A sum of squares for the XYZ model on an infinite chain with second-neighbour bonds

Each site has a spin ½ with Pauli matrices X, Y, Z, and a string is a product of these. H is the sum of h over all shifts of the site numbers. Enclose the ground-state energy per site, e₀, for
  h = 2X₁X₂ + 2X₁X₃ + 4Y₁Y₂ + Y₁Y₃ + 4Z₁Z₂ + 2Z₁Z₃

Bounds are rounded outwards (lower ones down, upper ones up). Percentages come from the rounded numbers as printed.

Giving each term its own lowest eigenvalue, e₀ ≥ −15. The aim is to write the energy as a constant plus squares A†A, whose means cannot be negative. H is unchanged by shifts. Average the ground state over them, and write ≃ between operators that then have equal means. In A†A, two strings with real coefficients leave a cross term only if they commute, and a relative factor i reverses that. Take
  A₁ = 7 + 8X₁X₂ + 8Z₁Z₃ + 7X₂X₃ + 2Y₂Y₃ − 8iZ₁Y₂X₃ − 4iY₁X₂Z₃ − 8iX₁Y₂Z₃
    A₁†A₁ = 374 + 48X₁X₂ + 144Z₁Z₃ + 98X₂X₃ + 156Y₂Y₃ + 144X₁X₃ + 100Z₂Z₃ + 128Y₁Y₂ + 176Z₁Z₂ + 72Y₁Y₃ ≃ 374 + 146X₁X₂ + 144Z₁Z₃ + 284Y₁Y₂ + 144X₁X₃ + 276Z₁Z₂ + 72Y₁Y₃
Let W = A₁†A₁, and compare it with the energy term by term:
operator | coefficient in W | in 72h
X₁X₂ | 146 | 144
X₁X₃ | 144 | 144
Y₁Y₂ | 284 | 288
Y₁Y₃ | 72 | 72
Z₁Z₂ | 276 | 288
Z₁Z₃ | 144 | 144
1 | 374 | 0
So 72h ≃ W − 374 − 2X₁X₂ + 4Y₁Y₂ + 12Z₁Z₂. As ⟨W⟩ ≥ 0 and no string's mean exceeds 1 in size, e₀ ≥ (−374 − 2 − 4 − 12)/72 = −49/9 ≥ −5.4445.

For an upper bound, take the state (unnormalized, with Z = 1 on ↑), repeated every two sites:
  |↑↓⟩ − |↓↑⟩ on sites 2 and 3, with ⟨X₂⟩ = ⟨Y₂⟩ = ⟨Z₂⟩ = ⟨X₃⟩ = ⟨Y₃⟩ = ⟨Z₃⟩ = 0, ⟨X₂X₃⟩ = ⟨Y₂Y₃⟩ = ⟨Z₂Z₃⟩ = −1
A term's mean is the product of its parts' means in the blocks. The terms of h and of its shift by 1 give e₀ ≤ [2·(−1) + 4·(−1) + 4·(−1)]/2 = −5.

Hence −5.4445 ≤ e₀ ≤ −5, a gap of 8.9% of the trial energy's depth below the spectrum's mean (at 0). A ring of 12 sites gives −5.132 (uncertified).